Quantum Max Cut on a graph with 11 vertices and 19 edges

On 11 qubits, hᵢⱼ = (1 − SWAPᵢⱼ)/2 projects on a singlet. Bound the top eigenvalue λ of Σ hᵢⱼ over the 19 edges 1–2, 1–6, 1–8, 2–3, 2–9, 3–4, 3–8, 4–5, 4–11, 5–6, 5–8, 6–7, 6–8, 7–8, 7–10, 8–9, 8–11, 9–10, 10–11.

Bounds are rounded outwards (lower ones down, upper ones up). Percentages come from the printed bounds, and the share of λ that the cut achieves is rounded down.

Any state's score bounds λ from below. A maximum cut, {1,3,5,7,9,11} | {2,4,6,8,10}, misses 6–8, and scores 18/2 as a product state. Singlets on the matching 2–9, 3–8, 4–11, 5–6, 7–10 leave 1/4 on the other edges, and score 5 + 14/4 = 8.5.

From above, a star of d edges has Σh ≤ (d+1)/2, so the positive parts of 2⟨h⟩ − 1 form a fractional matching. Its dual, yᵢ + yⱼ ≥ 1 with y = 1 on {2,4,6,8,10} (0 elsewhere), gives λ ≤ (19 + 5)/2 = 12.

Squares of Hermitian operators are nonnegative, and expand by h² = h and {hᵢⱼ, hᵢₖ} = (hᵢⱼ + hᵢₖ − hⱼₖ)/2. Images are under the 6 symmetries generated by (3 9)(4 10)(5 7) and (1 5)(2 4)(9 11).
  (2 − (h₁,₂ + h₂,₃ + h₂,₉))² = 4 − 2(h₁,₂ + h₂,₃ + h₂,₉) − 0.5(h₁,₃ + h₁,₉ + h₃,₉), weight 57, 3 images
  (2 − (h₁,₆ + h₅,₆ + h₆,₇ + h₆,₈))² = 4 − 1.5(h₁,₆ + h₅,₆ + h₆,₇ + h₆,₈) − 0.5(h₁,₅ + h₁,₇ + h₁,₈ + h₅,₇ + h₅,₈ + h₇,₈), weight 76
  (2 − (h₃,₈ + h₈,₉ + h₈,₁₁))² = 4 − 2(h₃,₈ + h₈,₉ + h₈,₁₁) − 0.5(h₃,₉ + h₃,₁₁ + h₉,₁₁), weight 3
  (9 − 2(h₁,₈ + h₅,₈ + h₇,₈) − 3(h₃,₈ + h₈,₉ + h₈,₁₁))² ≤ 81 − 19(h₁,₈ + h₅,₈ + h₇,₈) − 27(h₃,₈ + h₈,₉ + h₈,₁₁) (non-edges dropped), weight 4
The weighted sum is ≥ 0, with constant 3×57×4 + 76×4 + 3×4 + 4×81 = 1324. Dropping non-edges, each coefficient of −h should reach 114:
  1–2, 4–5, 7–10: 57×2 = 114
  1–6, 5–6, 6–7: 76×1.5 = 114
  1–8, 5–8, 7–8: 76×0.5 + 4×19 = 114
  2–3, 2–9, 3–4, 4–11, 9–10, 10–11: 57×2 = 114
  3–8, 8–9, 8–11: 3×2 + 4×27 = 114
  6–8: 76×1.5 = 114
So λ ≤ 1324/114 < 11.6141.

Diagonalization certifies 11.15277 ≤ λ ≤ 11.15278. Measured from the lower end, the stars are 7.6% off and these squares 4.1%. At level k of a hierarchy, a semidefinite program finds the best sum of squares of degree-k polynomials in Paulis or swaps:
  Pauli level 1 (16 moments): λ ≤ 17.5001, 57% off
  swap level 1 (208 moments): λ ≤ 11.2510, 0.88% off
  Pauli level 2 (208 moments, 0.1 s): λ ≤ 11.1854, 0.29% off
  swap level 1 plus products of two edges (870 moments, 2 s): λ ≤ 11.15280, <0.001% off

Uncertified ⟨h⟩ at swap level 1 (in brackets, the top eigenstate), for one edge of each symmetry class: 0.65 (0.64) on 1–2, 0.66 (0.65) on 1–6, 0.54 (0.55) on 1–8, 0.65 (0.64) on 2–3, 0.58 (0.58) on 3–8, 0.05 (0.04) on 6–8.

Total spin 11/2 scores 0. For each lower total spin S, the top eigenvalue, and its bound from swap level 1 with ⟨hS²⟩ = S(S+1)⟨h⟩ imposed:
  S = 9/2, irrep [10,1], dimension 11 − 1 = 10: x/2 ≈ 4.183, where x⁴ − 20x³ + 139x² − 392x + 363 = 0; bound 4.183
  S = 7/2, irrep [9,2], dimension 55 − 11 = 44: 6.621; bound 6.737
  S = 5/2, irrep [8,3], dimension 165 − 55 = 110: 8.683; bound 8.927
  S = 3/2, irrep [7,4], dimension 330 − 165 = 165: 10.258; bound 10.436
  S = 1/2, irrep [6,5], dimension 462 − 330 = 132: 11.153; bound 11.234
Only S = 1/2 has a bound reaching λ.

By the printed squares alone, the cut achieves 9/11.6141 ≥ 77.4% of λ.